Fermions at fillings 1/7, 1/3 and 4/9 of the lowest Landau level, with dipolar repulsion

Spin-polarized fermions on the infinite plane are confined to the lowest Landau level, with ν particles per flux quantum. Lengths are in magnetic lengths. Parallel dipoles stand side by side in a frozen Gaussian transverse state with oscillator length 0.8. The net contact term is tuned to zero, and the rest falls as 1/r³. The pair potential is v(r) = (4/√π) ∫₀^∞ s² exp(−s²r²) ds/(1 + 1.28s²)^(3/2). We bound ε, the least interaction energy per particle less the uniform mean field, in this projected model.

Bounds are rounded outwards: lower ones and their terms down, and upper ones (the trial states' energies) up. Gaps and percentages come from the printed numbers.

The guiding centres Rⱼ have a structure factor s = ⟨|Σⱼ exp(ik·Rⱼ)|²⟩/N ≥ 0, averaged over angles and without the mean density's peak. Write x = k² and [f] = ∫s f exp(−x/2) dx. A particle has on average aₘ = 2ν − 2(−1)ᵐ + [Lₘ] ≥ 0 partners of relative angular momentum m, with Laguerre's Lₘ(x). The statistics make aₘ = 0 for even m. With U = v̂/(4π), ε = ε₀ + [U]/2, where ε₀ = −½∫U exp(−x/2) dx = −0.196699, rounded down. Since s ≥ 0, any W ≤ U has [W] ≤ [U]. A certificate is a W whose moment the constraints bound from below. Interval arithmetic proves each inequality for all x > 0.

Those are the pair constraints. For three-fermion operators O, ⟨O†O + OO†⟩ ≥ 0 gives matrix conditions on the same unknowns. T2 is for a pair with odd m and a hole with angular momentum j about it, up to some m + j. Its diagonal is aₘ/4 + [ψ] ≥ 1, where ψ = 2(i!/(i + l)!) xˡ Lᵢ⁽ˡ⁾(x)² exp(−x/2), i = min(m, j) and l = |m − j|. T1 is for three particles, up to some total angular momentum, and starts with 3a₁ + a₃ ≥ 16 − 16/(3ν).

ν = 1/7. Use T2 for m = 3 and j = 4, with ψ = (1/2)x(4 − 6x + 2x² − (1/6)x³)² exp(−x/2).
W = 0.2126L₀ + 0.0474L₁ + 0.0137L₂ + 0.00395L₃ + 0.0014ψ = 0.27765 − 0.08665x + 0.02555x²/2 − 0.00395x³/6 + 0.0014ψ ≤ U

x | 0.5 | 1 | 1.5 | 2 | 4 | 7 | 10.5 | 15
U | 0.2615 | 0.2069 | 0.1749 | 0.1528 | 0.1045 | 0.0725 | 0.0540 | 0.0408
W | 0.2380 | 0.2031 | 0.1748 | 0.1511 | 0.0940 | 0.0725 | 0.0523 | −0.1408

So [W] = 0.3513 − 0.5553ν + 0.0474a₁ + 0.0036a₃ + 0.0014(a₃/4 + [ψ] − 1), and ε ≥ −0.196699 + 0.135985 = −0.060714.

ν = 1/3. Use T2 for m = 1 and j = 2, with ψ = x(2 − x)² exp(−x/2). The optimum with pair constraints alone violates it, with a₁/4 + [ψ] = 0.851.
W = 0.1958L₀ + 0.03655L₁ + 0.0066L₂ + 0.0008L₃ + 0.0042ψ = 0.23975 − 0.05215x + 0.009x²/2 − 0.0008x³/6 + 0.0042ψ ≤ U

x | 0.5 | 1 | 2.4 | 4 | 5.8 | 12.6
U | 0.2615 | 0.2069 | 0.1394 | 0.1045 | 0.0825 | 0.0469
W | 0.2185 | 0.1945 | 0.1392 | 0.1037 | 0.0820 | 0.0413

So [W] = 0.3343 − 0.4795ν + 0.0355a₁ + 0.0008a₃ + 0.0042(a₁/4 + [ψ] − 1), and ε ≥ −0.19670 + 0.08723 = −0.10947.

ν = 4/9.
W = 0.1941L₀ + 0.0345L₁ + 0.008L₂ + 0.0023L₃ = 0.2389 − 0.0574x + 0.0149x²/2 − 0.0023x³/6 ≤ U

x | 0.5 | 1 | 2 | 3 | 4 | 6 | 10 | 15
U | 0.2615 | 0.2069 | 0.1528 | 0.1235 | 0.1045 | 0.0806 | 0.0560 | 0.0408
W | 0.2120 | 0.1886 | 0.1508 | 0.1234 | 0.1040 | 0.0799 | 0.0266 | −0.2396

So [W] ≥ 0.12744 + 0.0276a₁ + 0.0023(3a₁ + a₃ − 4), and ε ≥ −0.19670 + 0.06372 = −0.13298.

Upper bounds come from Hartree–Fock states. Uniform occupation gives νε₀, and each density wave adds its direct energy less its exchange. Each crystal starts as named and is iterated towards self-consistency, which changes its pattern where marked.

State | ν = 1/7 | ν = 1/3 | ν = 4/9
uniform occupation | −0.02809 | −0.0655 | −0.0874
stripes | −0.04875 (period 5) | −0.0920 (period 4) | −0.1115 (period 3.9)
triangular Wigner crystal | −0.05464 | −0.0991 | −0.1155
triangular crystal of 2-particle bubbles | −0.05255 (relaxed to a honeycomb) | −0.0843 | −0.1088

Optimized lower bounds follow, first from the pair constraints up to a given m, and last with one group of them left out.

Constraints | ν = 1/7 | ν = 1/3 | ν = 4/9 | Time
s ≥ 0 alone | −0.19670 | −0.1967 | −0.1967 | –
m ≤ 1 | −0.07550 | −0.1144 | −0.1349 | 0.02 s
m ≤ 3 | −0.06079 | −0.1099 | −0.1343 | 0.03 s
m ≤ 5 | −0.05719 | −0.1099 | −0.1335 | 0.03 s
m ≤ 7 | −0.05612 | −0.1099 | −0.1335 | 0.04 s
m ≤ 11 | −0.05575 | −0.1096 | −0.1333 | 0.06 s
m ≤ 15 | −0.05575 | −0.1095 | −0.1333 | 0.07 s
m ≤ 19 | −0.05574 | −0.1094 | −0.1333 | 0.09 s
pairs and T1 to 15 | −0.05574 | −0.1094 | −0.1313 | 0.2 s
pairs and T2 to 4 | −0.05574 | −0.1090 | −0.1332 | 0.1 s
pairs and T2 to 10 | −0.05574 | −0.1073 | −0.1268 | 0.3 s
pairs and T1 to 15 and T2 to 16 | −0.05571 | −0.1070 | −0.1263 | 0.9 s
m ≤ 19 without the statistics' zeros | −0.05575 | −0.1098 | −0.1338 | –
m ≤ 19 without aₘ ≥ 0 | −0.10369 | −0.1244 | −0.1365 | –

With gaps relative to the best trial state's gain over uniform occupation:
At ν = 1/7, −0.05571 ≤ ε ≤ −0.05464 (4.0%); T1 and T2 close 2.7% of the gap that pairs leave.
At ν = 1/3, −0.1070 ≤ ε ≤ −0.0991 (24%); T1 and T2 close 23% of the gap that pairs leave.
At ν = 4/9, −0.1263 ≤ ε ≤ −0.1155 (38%); T1 and T2 close 39% of the gap that pairs leave.

The first amplitudes at the relaxations' optima are uncertified, and 0 means under 0.0005.

m | 1 | 3 | 5 | 7
pseudopotential Vₘ | 0.0705 | 0.0205 | 0.0102 | 0.00636
ν = 1/7: aₘ with pair constraints | 0 | 0 | 0 | 0
with T1 and T2 | 0 | 0 | 0 | 0
in the best trial state | 0 | 0.01 | 0.10 | 0.39
ν = 1/3: aₘ with pair constraints | 0 | 0.38 | 4.95 | 0.89
with T1 and T2 | 0 | 1.44 | 2.43 | 1.42
in the best trial state | 0.28 | 1.40 | 2.08 | 1.52
ν = 4/9: aₘ with pair constraints | 0 | 3.39 | 3.17 | 0
with T1 and T2 | 0.35 | 3.10 | 1.86 | 0.95
in the best trial state | 0.83 | 2.32 | 2.05 | 1.29